Charge transfer with four strictly correlated electrons on 8 sites of a kagome lattice

A finite lattice model has four electrons, at most one per site. Along two unit vectors at 60°, the sites are A (2,0), B (3,0), C (2,1), D (0,2), E (1,2), F (2,2), G (3,2), H (2,3):

    A B
     C
  D E F G
       H

The gate-screened pair energy 200(1/r − 1/√(r² + 9)) is rounded to w = 137, 58, 45, 26, 20 at squared distances r² = 1, 3, 4, 7, 9. For 0 ≤ x ≤ 0.9 the mean occupations are ρ = A 0.8, B 1 − x, C 0.5, D 0.4, E 0.4, F 0.4, G 0.4, H 0.1 + x. A plan is a mixture of configurations (lists of occupied sites) with these means, and V(x) is the least mean repulsion of any plan.

The pair energies are
    B   C  D   E   F   G   H
A 137 137 45  58  45  26  20
B     137 26  45  58  45  26
C         58 137 137  58  45
D            137  45  20  26
E                137  45  58
F                    137 137
G                        137

Lower bounds. For a potential u on the sites, let c be the least of repulsion minus summed u over the 70 configurations. Averaging over a plan gives V(x) ≥ c + Σ u_i ρ_i(x), a line of slope u_H − u_B. Each u below is optimal at the stated x, and a configuration that attains c is in brackets.
1. At x = 0, u = (222, 222, 327, 32, 149, 149, 32, 0) has c = 651 − 920 = −269 (ABCE) and Σuρ = 707.9 − 222x, so V ≥ 438.9 − 222x.
2. At x = 0.9, u = (73, 66, 203, 0, 130, 196, 92, 92) has c = 455 − 498 = −43 (ACEH) and Σuρ = 402.3 + 26x, so V ≥ 359.3 + 26x.
3. Lines 1 and 2 cross at x ≈ 0.32, where u = (117, 110, 215, 0, 124, 196, 72, 60) has c = 356 − 423 = −67 (ABDF) and Σuρ = 473.9 − 50x, so V ≥ 406.9 − 50x.
4. Lines 1 and 3 cross at x ≈ 0.19, where u = (184, 184, 289, 0, 124, 203, 79, 60) has c = 502 − 717 = −215 (ABCH) and Σuρ = 644.1 − 124x, so V ≥ 429.1 − 124x.
5. Lines 2 and 3 cross at x ≈ 0.63, where u = (105, 98, 209, 0, 130, 196, 98, 92) has c = 344 − 425 = −81 (ABEH) and Σuρ = 465.3 − 6x, so V ≥ 384.3 − 6x.
6. Lines 3 and 5 cross at x ≈ 0.51, where u = (111, 110, 215, 0, 130, 202, 104, 92) has c = 356 − 455 = −99 (ABEG) and Σuρ = 489.9 − 18x, so V ≥ 390.9 − 18x.
7. Lines 2 and 5 cross at x ≈ 0.78, where u = (99, 92, 203, 0, 130, 196, 92, 92) has c = 344 − 413 = −69 (ABEH) and Σuρ = 449.1, so V ≥ 380.1.

Upper bounds. At both ends, and wherever the highest line changes, a plan attains it:
x = 0: 0.3 ABEG + 0.2 ABDF + 0.1 ABCE + 0.1 ABCF + 0.1 ABCH + 0.1 BCDF + 0.1 BCDG costs 0.3·356 + 0.2·356 + 0.1·651 + 0.1·651 + 0.1·502 + 0.1·461 + 0.1·344 = 438.9.
Lines 1 and 4, x = 9.8/98 = 0.1: 0.3 ABEG + 0.2 ABCH + 0.2 ABDF + 0.2 BCDF + 0.1 ACEG costs 0.3·356 + 0.2·502 + 0.2·356 + 0.2·461 + 0.1·461 = 416.7.
Lines 4 and 3, x = 22.2/74 = 0.3: 0.3 ABEG + 0.2 ABDF + 0.2 ACFH + 0.2 BCDH + 0.1 ACEG costs 0.3·356 + 0.2·356 + 0.2·521 + 0.2·318 + 0.1·461 = 391.9.
Lines 3 and 6, x = 16/32 = 0.5: 0.2 ABEH + 0.2 ACFH + 0.2 ADFG + 0.2 BCDH + 0.1 ABEG + 0.1 ACEG costs 0.2·344 + 0.2·521 + 0.2·318 + 0.2·318 + 0.1·356 + 0.1·461 = 381.9.
Lines 6 and 5, x = 6.6/12 = 0.55: 0.25 ABEH + 0.2 ADFG + 0.2 BCDH + 0.15 ACFH + 0.1 ACEG + 0.05 ACGH + 0.05 AEFG costs 0.25·344 + 0.2·318 + 0.2·318 + 0.15·521 + 0.1·461 + 0.05·423 + 0.05·448 = 381.
Lines 5 and 7, x = 4.2/6 = 0.7: 0.2 ACFH + 0.2 ADFG + 0.2 AEGH + 0.2 BCDH + 0.1 ABEH + 0.1 ACEH costs 0.2·521 + 0.2·318 + 0.2·344 + 0.2·318 + 0.1·344 + 0.1·455 = 380.1.
Lines 7 and 2, x = 20.8/26 = 0.8: 0.3 AEGH + 0.2 ACFH + 0.2 BCDH + 0.1 ACEH + 0.1 ADFG + 0.1 ADFH costs 0.3·344 + 0.2·521 + 0.2·318 + 0.1·455 + 0.1·318 + 0.1·318 = 380.1.
x = 0.9: 0.3 AEGH + 0.2 ACFH + 0.2 ADFH + 0.1 ACEH + 0.1 BCDH + 0.1 CDGH costs 0.3·344 + 0.2·521 + 0.2·318 + 0.1·455 + 0.1·318 + 0.1·344 = 382.7.
Mixing neighbouring plans attains it in between, so V is exact throughout. Its greatest sag below its end-to-end chord is 28.27, and relative to that the largest gap was 82% with 2 lines, 30% with 3, 18% with 4 and 1.7% with 5 or 6.

At a kink two potentials are optimal, so their difference stops a combination of counts n from fluctuating:
x | slope | in every optimal plan
0.1 | −222 → −124 | 98n(H) + 92n(F) + 85n(G) + 13n(E) + 6n(D) = 98, and also n(DEH) = 1
0.3 | −124 → −50 | 74n(BC) + 67n(A) + 7n(FG) = 148, and also n(ABC) = 2
0.5 | −50 → −18 | 16n(GH) + 3n(EF) − 3n(A) = 16, and also n(GH) = 1
0.55 | −18 → −6 | n(DEH) − n(B) = 1
0.7 | −6 → 0 | n(DEFH) = 2
0.8 | 0 → 26 | n(AB) = 1
For any bias b between −222 and −124, V(x) − bx is least at x = 0.1.